Temple's bound for He₂H₃⁶⁺ as an uneven chain

Nuclei 1–5, of charges 1, 2, 1, 2, 1, are fixed on the z axis at 0, 1.2, 1.8, 2.4 and 3.6. An electron in ℝ³, at distances r₁, …, r₅ from them, has H = −½Δ − 1/r₁ − 2/r₂ − 1/r₃ − 2/r₄ − 1/r₅ in atomic units. We enclose its ground energy E from a trial function's mean ⟨H⟩ and variance σ².

Bounds are rounded outwards (lower ones down, upper ones up), and gaps come from the printed numbers. Each basis's ⟨H⟩ and Eckart's numerator are rounded up, and ρ and Eckart's denominator down.

The point group D∞h makes the sites within {1,5} and {2,4} equivalent. The distances, which the sums use unrounded, are
site | to 1 | to 2 | to 3 | to 4 | to 5 | others' charge/distance, summed | ⟨H⟩ in its 1s orbital
1 | 0 | 1.2 | 1.8 | 2.4 | 3.6 | 3.33 | −3.43
2 | 1.2 | 0 | 0.6 | 1.2 | 2.4 | 4.58 | −6.18
3 | 1.8 | 0.6 | 0 | 0.6 | 1.8 | 7.78 | −4.98

The ground state has no node, so the group leaves it unchanged, and all trial functions below are invariant too. If ρ is at most the next level of that symmetry, then ⟨(H−E)(H−ρ)⟩ ≥ 0, so E ≥ ⟨H⟩ − σ²/(ρ − ⟨H⟩) once ⟨H⟩ < ρ. Birman–Schwinger with N Sturmian shells on each of the 5 sites and a bounded tail certifies these floors under the first three such levels:
N | lowest | second | third | time
2 | −8.11 | −4.85 | −4.26 | 10 ms
4 | −7.22 | −3.69 | −2.88 | 10 ms
6 | −7.10 | −3.54 | −2.74 | 10 ms
8 | −7.07 | −3.51 | −2.71 | 20 ms
12 | −7.06 | −3.50 | −2.69 | 50 ms
20 | −7.048 | −3.494 | −2.684 | 0.3 s
So take ρ = −3.5.

As a first trial function u, add up
9e^(−3rᵢ²) + 6e^(−20rᵢ²) for i = 2,4;
4e^(−0.6r₃²) + 10e^(−3r₃²) + 3e^(−20r₃²).
With T = −½Δ and V = T − H, normalized u has ⟨T⟩ = 2.55, ⟨V⟩ = 9.55, ‖Tu‖² = 19.87, 2⟨Tu,Vu⟩ = 77.08 and ⟨V²⟩ = 110.56. So ⟨H⟩ is in [−7.01, −7.00] and σ² = ‖Hu‖² − ⟨H⟩² ≈ 19.87 − 77.08 + 110.56 − 49.05, from unrounded integrals, is at most 4.30, which gives E ≥ −7.01 − 4.30/3.5 ≥ −8.24.

Now give each site Gaussians with exponents 0.15×2.5ʲ, j = 0–31 for s, 1–10 for p, 1–6 for d and 2–4 for f, and keep their combinations of that symmetry; the interval integrals take 4.1 s. Temple uses the Ritz vector, and Lehmann's bound is Temple's maximized over the basis, which grows in j or in angular momentum, whichever gives the smaller σ². The split is the percentage of σ² within 0.05 of a site, from 0.05 to 0.5, and beyond 0.5 (uncertified).
basis | size | ⟨H⟩ | σ² ≤ | split | Temple | Lehmann | its gap/(−E)
s, j≤3 | 12 | −6.870 | 7.08 | 40/52/8 | −8.98 | −8.14 | 18%
s, j≤6 | 21 | −7.038 | 3.53 | 86/14/<1 | −8.04 | −7.69 | 9.3%
s, j≤10 | 33 | −7.042 | 0.758 | 84/15/1 | −7.26 | −7.22 | 2.5%
s, j≤15 | 48 | −7.0422 | 0.186 | 38/57/5 | −7.095 | −7.077 | 0.49%
sp, j≤15 | 68 | −7.0456 | 0.0774 | 86/12/2 | −7.068 | −7.066 | 0.29%
sp, j≤20 | 83 | −7.04560 | 0.0180 | 40/53/7 | −7.0507 | −7.0501 | 0.064%
spd, j≤20 | 101 | −7.04582 | 0.00691 | 98/1/1 | −7.0478 | −7.0478 | 0.028%
spd, j≤25 | 116 | −7.045820 | 0.000824 | 84/11/5 | −7.04606 | −7.04605 | 0.0033%
spd, j≤31 | 134 | −7.0458200 | 0.000185 | 30/48/22 | −7.045873 | −7.045866 | 0.00065%
spdf, j≤31 | 140 | −7.0458202 | 0.000170 | 31/48/21 | −7.045869 | −7.045864 | 0.00062%
In the last row Temple's bound is 0.000170/3.55 ≈ 4.8×10⁻⁵ under ⟨H⟩, and beats the Sturmian floor −7.048.

Raising the top exponent from 1.4×10⁷ to 1.3×10⁹ divides σ² by 8.4 and lifts Temple's bound by 0.0017, while the unrounded ⟨H⟩ moves by less than 10⁻⁹. A missing cusp costs variance in proportion to (charge × ψ)² at the site. The best ψ has |ψ| = 0.059 at {1,5}, |ψ| = 1.2 at {2,4} and |ψ| = 1.2 at {3}, which, counting every site, predicts shares of <1%, 89% and 11%; within 0.05 of the sites, the row spd, j≤20 has <1%, 89% and 11%. In the row s, j≤3, Lehmann's vector cuts Temple's error, measured from −7.0458202, 1.8-fold although only 54% of it is the wanted state; 34% is the last row's second Ritz state, at −3.49.

Leaving out some of the 140 functions moves the two unrounded bounds as follows:
left out | ⟨H⟩ rises by | Lehmann falls by
j>10 | 1.7×10⁻⁵ | 0.15
exponents up to 0.375 | 3.7×10⁻⁵ | 4.3×10⁻⁵
p | 0.00027 | 0.0030
d | 0.00015 | 0.0020
f | 2.2×10⁻⁷ | 2.7×10⁻⁶
those on {1,5} | 0.00021 | 0.00015
those on {2,4} | 0.10 | 0.87
those on {3} | 0.0081 | 0.019

With ρ = −4.85 from N = 2, Temple's last gap would be 7.7×10⁻⁵ in place of 4.8×10⁻⁵. Ignoring symmetry, ρ couldn't exceed the first excited level, about −5.28 (uncertified), which would widen the gap at least 2.0-fold. Lehmann's method with two levels under ρ = −2.69 gives E ≥ −7.045856. Its floor for the second level of this symmetry, with the second Ritz value, puts that level in [−3.49236, −3.49224], which is [3.55346, 3.55362] above E. By Eckart's inequality, at most (⟨H⟩ − E)/(ρ − E) ≤ 3.6×10⁻⁵/3.54 ≤ 1.1×10⁻⁵ of the last Ritz vector's squared norm lies outside the true state. Altogether −7.045856 ≤ E ≤ −7.0458202.